Is the ground state in a magnetic field rotationally symmetric?

(a) A particle in the plane has H = −∇² − BL + B²r²/4 + v, with L its angular momentum, B = 6 and v = r⁴ + 4/r. Let E(m) be its lowest energy with L = m. Without a field the ground state has m = 0. Prove or refute that it still has.
(b) As in (a), with B = 10.

Bounds are rounded outwards (lower ones down, upper ones up). Differences and percentages come from the rounded numbers as printed.

(a) For ψ = rᵐe^(imθ)f(r) with m ≥ 0, f is a radial function in 2m + 2 dimensions with V = v + B²r²/4 − mB, and E(−m) = E(m) + 2mB.

For m = 2, V = r⁴ + 9r² − 12 + 4/r. The state f = e^(−a²r²/2) has ⟨rⁿ⁺²⟩/⟨rⁿ⟩ = (n + 6)/(2a²) and ⟨r⟩ = 15√π/(16a), and kinetic energy 3a². So ⟨H⟩ = 3a² + 12/a⁴ + 27/a² − 12 + 3√π·a/2, which has a minimum near a = 1.75, and a = 5/3 gives E(2) ≤ 25/3 + 972/625 + 243/25 − 12 + 5√π/2 < 12.04.

For m = 0, V = r⁴ + 9r² + 4/r. For real W(r), integrating ‖ψ′ + Wψ‖² by parts gives H = A†A + U, with A = d/dr + W and U = V + div W − W², where div W = W′ + W/r (it is enough to treat ψ that vanish near r = 0). As A†A ≥ 0, E(0) ≥ inf U, and a number lies under U if the difference can be written with no negative term. With W = ar, U = r⁴ + (9 − a²)r² + 2a + 4/r, and inf U is largest near a = 2.04. For W = 2r,
  div W = 4 and W² = 4r²
  U = r⁴ + 5r² + 4 + 4/r
  r(U − 37/3) = r⁵ + 5r³ − 25r/3 + 4 = (r − 2/3)²(r³ + 4r²/3 + 19r/3 + 983/168) + (3025/1512)(r − 46/55)² ≥ 0
so E(0) ≥ 37/3 > 12.33.

So the claim is false. Uncertified, the levels for m = 0 to 4 are 15.418, 12.554, 11.872, 11.922 and 12.368. The proved E(0) − E(2) ≥ 12.33 − 12.04 = 0.29 is 8.2% of the numerical difference.

(b) For m = 4, V = r⁴ + 25r² − 40 + 4/r. The state f = e^(−a²r²/2) has ⟨rⁿ⁺²⟩/⟨rⁿ⟩ = (n + 10)/(2a²) and ⟨r⟩ = 315√π/(256a), and kinetic energy 5a². So ⟨H⟩ = 5a² + 30/a⁴ + 125/a² − 40 + 35√π·a/32, which has a minimum near a = 2.24, and a = 7/3 gives E(4) ≤ 245/9 + 2430/2401 + 1125/49 − 40 + 245√π/96 < 15.72.

For m = 0, V = r⁴ + 25r² + 4/r. With W = ar, U = r⁴ + (25 − a²)r² + 2a + 4/r, and inf U is largest near a = 3.52. For W = 3r,
  div W = 6 and W² = 9r²
  U = r⁴ + 16r² + 6 + 4/r
  r(U − 287/16) = r⁵ + 16r³ − 191r/16 + 4 = (r − 1/2)²(r³ + r² + 65r/4 + 16) + r³/2 ≥ 0
so E(0) ≥ 287/16 > 17.93.

So the claim is false. Uncertified, the levels for m = 0 to 5 are 22.275, 17.773, 16.325, 15.725, 15.521 and 15.556. The proved E(0) − E(4) ≥ 17.93 − 15.72 = 2.21 is 33% of the numerical difference.